Confining the equilibrium size of ³E′ in two electrons on three charges 2/3 (equilateral triangle)

Two electrons move in the continuum around fixed point charges: X(1), X(2) and X(3) form an equilateral triangle of side R. In atomic units Ĥ = h₁ + h₂ + 1/r₁₂ + C/R, with h = −∇²/2 − (2/3)/r_X(1) − (2/3)/r_X(2) − (2/3)/r_X(3). Here C/R is the centres' exact repulsion, so C is 3·(4/9)/1 ≈ 1.333. The point group is D3h, with X(1) at (0.58, 0, 0)R, X(2) at (−0.29, 0.50, 0)R and X(3) at (−0.29, −0.50, 0)R. E(R) is the lowest level in ³E′ (transforming like x). Where is its minimum, with the shape held fixed?

Bounds are rounded outwards (lower ones down, upper ones up), C is rounded down in the bound for small R, and each chord's constant term comes from its rounded slope. Gaps and percentages come from the printed numbers, and the gaps are rounded up.

At each size, h is replaced by certified lower bounds on its levels, and 1/r₁₂ by the smaller (Q r₁₂ Q)⁻¹ on a set Q of orbital pairs. That is Bazley's lower bound on E, and it also gives a ρ below the next level. A normalized ψ of K correlated Gaussians gives the upper bound λ, with residual r = (Ĥ − λ)ψ. For a shift c that makes Ĥ + c positive, (Ĥ − E)(Ĥ − ρ)/(Ĥ + c) ≥ 0. This weighted form of Temple's inequality puts E within the gap μ(ρ + c)/(ρ − λ) of λ, for a certified μ ≥ ⟨r|(Ĥ + c)⁻¹|r⟩, rounded up far enough to cover the rounding of λ. An uncertified scan with a small basis locates the well and guides the choice of sizes. At R = 3.4, where ρ = −0.414 and c = 1.718:

K | λ | weighted gap
8 | −0.5434 | 0.00362·1.304/0.1294 ≤ 0.0365
16 | −0.54477 | 0.000766·1.304/0.13077 ≤ 0.00764
32 | −0.54504 | 0.000120·1.304/0.13104 ≤ 0.00120
64 | −0.545092 | 1.36×10⁻⁵·1.304/0.131092 ≤ 0.000136
128 | −0.5450976 | 1.94×10⁻⁶·1.304/0.1310976 ≤ 0.0000193
256 | −0.54509819 | 2.91×10⁻⁷·1.304/0.13109819 ≤ 0.00000290

The well's lowest upper bound is U = −0.54509819, at R = 3.4. Other sizes, each with its own c, can do with fewer Gaussians where they lie well above that:

R | Bazley | ρ | K | λ | weighted gap | best lower bound L | seconds
0.8 | 0.0548 | 0.100 | 8 | 0.0598 | 0.00653·3.534/0.0402 ≤ 0.5741 | 0.0548 | 11
1.9 | −0.4887 | −0.392 | 8 | −0.4828 | 0.00591·1.817/0.0908 ≤ 0.1183 | −0.4887 | 13
2.7 | −0.5401 | −0.414 | 64 | −0.537394 | 1.53×10⁻⁵·1.463/0.123394 ≤ 0.000182 | −0.537576 | 22
3.12 | −0.5466 | −0.421 | 128 | −0.5441425 | 2.06×10⁻⁶·1.342/0.1231425 ≤ 0.0000225 | −0.5441650 | 53
3.28 | −0.5474 | −0.418 | 256 | −0.54494930 | 2.63×10⁻⁷·1.306/0.12694930 ≤ 0.00000271 | −0.54495201 | 160
3.345 | −0.5475 | −0.417 | 256 | −0.54507354 | 2.83×10⁻⁷·1.315/0.12807354 ≤ 0.00000291 | −0.54507645 | 150
3.37 | −0.5474 | −0.415 | 256 | −0.54509353 | 2.62×10⁻⁷·1.3/0.13009353 ≤ 0.00000262 | −0.54509615 | 150
3.4 | −0.5474 | −0.414 | 256 | −0.54509819 | 2.91×10⁻⁷·1.304/0.13109819 ≤ 0.00000290 | −0.54510109 | 160
3.415 | −0.5474 | −0.414 | 256 | −0.54509288 | 3.17×10⁻⁷·1.306/0.13109288 ≤ 0.00000316 | −0.54509604 | 140
3.44 | −0.5476 | −0.414 | 256 | −0.54507307 | 3.22×10⁻⁷·1.289/0.13107307 ≤ 0.00000317 | −0.54507624 | 160
3.51 | −0.5471 | −0.413 | 128 | −0.5449477 | 1.74×10⁻⁶·1.278/0.1319477 ≤ 0.0000169 | −0.5449646 | 48
3.7 | −0.5462 | −0.408 | 64 | −0.5441534 | 1.05×10⁻⁵·1.262/0.1361534 ≤ 0.0000974 | −0.5442508 | 25
4.2 | −0.5417 | −0.395 | 64 | −0.5398333 | 1.08×10⁻⁵·1.218/0.1448333 ≤ 0.0000909 | −0.5399242 | 23
5.5 | −0.5239 | −0.376 | 8 | −0.5212 | 0.00303·1.172/0.1452 ≤ 0.0245 | −0.5239 | 11
9 | −0.4874 | −0.343 | 8 | −0.4856 | 0.00230·1.239/0.1426 ≤ 0.0200 | −0.4874 | 10
17 | −0.4644 | −0.317 | 8 | −0.4632 | 0.00217·1.335/0.1462 ≤ 0.0199 | −0.4644 | 8.9
34 | −0.4546 | −0.310 | 8 | −0.4532 | 0.00224·1.381/0.1432 ≤ 0.0217 | −0.4546 | 26

Scaling lengths by R turns R²Ĥ into a kinetic energy plus R times a fixed potential, so R²E is concave and lies above its chords. Between sizes a and b, R²(E − U) is therefore at least its own chord less |U|(R − a)(b − R). Give each size with L > U the reach w = R√((L − U)/|U|), rounded down. By Cauchy–Schwarz, E stays above U between two sizes whose reaches add up to more than the step between them:

R | L − U | w | w + next w, against the step
0.8 | 0.59989819 | 0.839 | 1.45 > 1.1
1.9 | 0.05639819 | 0.611 | 0.928 > 0.8
2.7 | 0.00752219 | 0.317 | 0.446 > 0.42
3.12 | 0.00093319 | 0.129 | 0.1827 > 0.16
3.28 | 0.00014618 | 0.0537 | 0.0748 > 0.065
3.345 | 0.00002174 | 0.0211 | 0.02761 > 0.025
3.37 | 0.00000204 | 0.00651 | —
3.4 | −0.00000290 | no reach | —
3.415 | 0.00000215 | 0.00678 | 0.02858 > 0.025
3.44 | 0.00002195 | 0.0218 | 0.0767 > 0.07
3.51 | 0.00013359 | 0.0549 | 0.1999 > 0.19
3.7 | 0.00084739 | 0.145 | 0.554 > 0.5
4.2 | 0.00517399 | 0.409 | 1.489 > 1.3
5.5 | 0.02119819 | 1.08 | 4 > 3.5
9 | 0.05769819 | 2.92 | 9.46 > 8
17 | 0.08069819 | 6.54 | 20.34 > 17
34 | 0.09049819 | 13.8 | —

For small R, uniting the centres and dropping the electrons' repulsion (1s 2s, charge 2) gives E ≥ −2.5 + 1.3333/R, which is at least −0.28 up to R = 0.6. Its reach there is 0.418, and 1.257 > 0.2 joins it to R = 0.8. For large R, the lowest level of h is above −0.2615 at R = 34 and never falls on stretching (Lieb and Simon), so from there on E ≥ −0.5230 > U. Over all R, then, E is lowest between R = 3.37 and 3.415 (±0.66%). The chords there, rounded down to R²E ≥ 6.25212666 − 3.69220449R and 6.31581940 − 3.71093765R, keep E above −0.5451095 and −0.5451019, so that minimum is in [−0.5451095, −0.54509819]. The minimum is between 0.10065374 and 0.1006651 below separated centres with one 1s electron on a charge 2/3 and one 1s electron on another charge 2/3 (−2/9 − 2/9 = −4/9), a depth known to ±0.0056%. Other ways of breaking up, or of changing shape, may lie lower. Bazley's bounds alone first exceed U at R = 2.7 and 4.2, going outwards.